Barta's bound for the Heisenberg model on a 12-site fragment of the simple cubic lattice

For 12 spins 1/2, H = Σ Sᵢ·Sⱼ over 15 bonds: 1–2, 1–7, 2–3, 2–8, 4–5, 4–7, 5–6, 5–8, 7–8, 7–9, 7–11, 8–10, 8–12, 9–10, 11–12. Bound the lowest energy E with total Sᶻ = 1, and the step from E to the lowest energy with Sᶻ = 2.

Bounds are rounded outwards (lower ones down, upper ones up) unless marked “about”. Errors and the step's range come from the printed bounds.

Rotating the sublattice {2,5,7,10,12} by π about z (Marshall) makes every exchange element −1/2, so E ≥ min Hψ/ψ for any ψ > 0 on the 792 configurations with 5 spins down. By Lieb–Mattis the ground state has spin (7 − 5)/2 = 1, so E is its energy. If a counts antiparallel bonds, ψ = 1 has Hψ/ψ = 3.75 − a. As a is at most 15 and averages 15×2×5×7/(12×11) = 175/22, −11.25 ≤ E ≤ −4.204.

Take ψ = tᵃ with t = 1.26. Exchanging an antiparallel bond's spins adds −½t^(the change in a) to the diagonal energy. The worst configuration at each a:
a | configurations | down spins of the worst | Hψ/ψ
15 | 1 | {2,5,7,10,12} | −3.75 − ½(4t⁻² + 2t⁻³ + 6t⁻⁵ + 2t⁻⁶ + t⁻⁸) ≥ −6.783
13 | 5 | {2,5,7,10,11} | −2.75 − ½(t² + 3t⁻² + 6t⁻³ + 3t⁻⁴) ≥ −6.584
12 | 16 | {2,4,8,9,11} | −2.25 − ½(t + 1 + t⁻¹ + 3t⁻² + 5t⁻³ + t⁻⁴) ≥ −6.170
11 | 33 | {2,5,8,9,11} | −1.75 − ½(2t + 3 + 4t⁻¹ + 2t⁻²) ≥ −6.728
10 | 84 | {2,5,7,8,9} | −1.25 − ½(t³ + 2t + 3 + 4t⁻¹) ≥ −6.598
9 | 151 | {2,5,8,10,11} | −0.75 − ½(t⁴ + t² + 4t + 2 + t⁻²) ≥ −6.639
8 | 174 | {2,4,8,10,12} | −0.25 − ½(t⁴ + 3t² + 2t + 1 + t⁻¹) ≥ −6.049
7 | 162 | {2,5,8,10,12} | 0.25 − ½(t⁸ + 2t² + 2t + 2) ≥ −6.774
6 | 116 | {3,4,7,9,11} | 0.75 − ½(t⁶ + 2t³ + 3t²) ≥ −5.633
5 | 44 | {1,4,7,9,11} | 1.25 − ½(t⁸ + 2t³ + 2t²) ≥ −5.515
4 | 6 | {1,2,3,5,6} | 1.75 − ½(t⁵ + t⁴ + t² + t) ≥ −2.522
So E ≥ −6.783. Raising t worsens the row a = 7, and lowering it a = 15. Numerically, those values of a hold 2.1% and 23% of the true state's weight.

For comparison, H is the sum of the stars of 2, 3 and 5 bonds around {2,5,7,10,12}, with the minima −(2 + 2)/4, −(3 + 2)/4 and −(5 + 2)/4, so E ≥ −2×1 − 2×1.25 − 1.75 = −6.25.

The eigenvector certifies −5.77605 ≤ E ≤ −5.77604. Barta's and Rayleigh's bounds, each optimized, with parameters counted after symmetry and errors relative to that upper end:
  tᵃ (1 parameter): −6.781 (17%) and −5.304 (8.2%)
  a factor per bond and site (14 parameters): −6.086 (5.4%) and −5.683 (1.6%)
  + pairs at distance 2 (25 parameters, 0.1 s): −5.967 (3.3%) and −5.753 (0.40%)
  + all pairs (29 parameters): −5.961 (3.2%) and −5.753 (0.40%)
Rayleigh's best t is about 1.411, and at its unrounded value Barta's bound is about −12.0.

With 4 spins down, such functions give [−5.11, −4.894]. So by them alone the step lies between −5.11 + 5.753 = 0.643 and −4.894 + 5.961 = 1.067. That sector's eigenvector certifies [−4.91344, −4.91343], and the two eigenvectors narrow the difference to [0.8626, 0.86262].